The transverse-field Ising model on a 10-site fragment of the face-centred cubic lattice, at Γ = 2

With Pauli matrices on 10 sites, H = C − Γ Σ Xᵢ and C = Σ J ZᵢZⱼ over 17 bonds:
J = 1 on the path 3–4–…–8, 1–2, 1–3, 1–5, 2–4, 2–5, 3–5, 6–8, 6–9, 6–10, 7–9, 8–10, 9–10
Bound the lowest energy E₀.

Bounds are rounded outwards (lower ones down, upper ones up), and the values g(b) are rounded down before they are summed. Errors come from the printed bounds.

C is least, −9, in 8 configurations, such as {2,3,5,8,9} down, which frustrates 2–5, 3–5, 6–7, 6–10. So −9 − 10×2 = −29 ≤ E₀ ≤ −20, the energy with every X = 1. Give each site half of its bonds' energy, of size at most ½Σ|J|. Xᵢ anticommutes with that, so E₀ ≥ −8×√(2² + 1.5²) − 2×√(2² + 2.5²) ≥ −26.404. That ignores frustration. Sharing out only 0.7C, and bounding the rest by C's minimum, E₀ ≥ −0.3×9 − 8×√(2² + 1.05²) − 2×√(2² + 1.75²) ≥ −26.087.

No off-diagonal element is positive, so E₀ ≥ min Hψ/ψ over configurations, for any ψ > 0 (Barta). Take ψ = r^(C/2) with r = 0.818. If flipping site i raises C by 2bᵢ, then Hψ/ψ = Σ g(bᵢ) with g(b) = −b/2 − 2×0.818ᵇ, which is at least −3.233 at b = 5, −2.595 at 3, −2.136 at 1, −1.945 at −1, −2.155 at −3, −2.961 at −5. The worst configuration at each value of C:
C | configurations | down spins of the worst | Hψ/ψ
−9 | 8 | {2,3,5,8,9} | 4g(3) + 6g(1) ≥ −23.196
−7 | 40 | {2,3,8,9} | 4g(3) + 4g(1) + 2g(−1) ≥ −22.814
−5 | 104 | {2,3,6} | g(5) + 2g(3) + 3g(1) + 4g(−1) ≥ −22.611
−3 | 184 | {2,3,5,7} | 3g(3) + 3g(1) + 3g(−1) + g(−3) ≥ −22.183
−1 | 226 | {2,3,7} | 3g(3) + 2g(1) + 3g(−1) + 2g(−3) ≥ −22.202
1 | 194 | {1,6} | g(5) + g(3) + 7g(−1) + g(−3) ≥ −21.598
3 | 120 | {2,3,5} | 2g(3) + 3g(1) + 5g(−3) ≥ −22.373
5 | 56 | {2,3} | 2g(3) + 2g(1) + g(−1) + 4g(−3) + g(−5) ≥ −22.988
7 | 36 | {1,2,3} | 4g(1) + g(−1) + 4g(−3) + g(−5) ≥ −22.07
9 | 36 | {1,2,3,4} | g(3) + 4g(−1) + 4g(−3) + g(−5) ≥ −21.956
11 | 16 | {1} | g(3) + 2g(−1) + 6g(−3) + g(−5) ≥ −22.376
15 | 2 | {1…5} | 10g(−3) ≥ −21.55
17 | 2 | {} | 8g(−3) + 2g(−5) ≥ −23.162
So Barta's bound is E₀ ≥ −23.196.

The eigenvector certifies −21.71526 ≤ E₀ ≤ −21.71525. It has mean X ≈ 0.92, and weight ≈ 0.057 on the 8 minima of C. Optimized Barta and Rayleigh bounds, with sizes counted after symmetry, and errors from that upper end relative to the 1.71525 that it gains below −20:
  log ψ ∝ C (1 parameter): −23.190 (86%) and −21.664 (3.0%)
  a weight per bond (3 parameters): −22.811 (64%) and −21.678 (2.2%)
  + ZᵢZⱼ at distance 2 (5 parameters): −21.825 (6.4%) and −21.71470 (0.032%)
  + all ZᵢZⱼ (6 parameters): −21.805 (5.2%) and −21.71482 (0.025%)
  + any function of each bᵢ (10 parameters): −21.735 (1.2%) and −21.71518 (<0.01%)
Minimizing ⟨H⟩ subject only to ⟨O†O⟩ ≥ 0 needs no enumeration. It gives −21.810 (5.5%; 20 moments) with O spanned by 1 and single Paulis, −21.810 (5.5%; 35 moments) with bond ZZ too and −21.71558 (0.019%; 137 moments, 0.4 s) with all bond strings.

The two simple lower bounds at other fields, each retuned, with wC shared out among the sites and the rest bounded by C's minimum:
Γ | w | anticommutation ≥ | r | Barta ≥ | E₀ ≤
0.25 | 0.1 | −11.14 | 0.523 | −9.93 | −9.28
1 | 0.35 | −17.55 | 0.72 | −14.82 | −13.12
3 | 1 | −34.65 | 0.8656 | −32.37 | −31.19
10 | 1 | −101.52 | 0.9531 | −100.84 | −100.39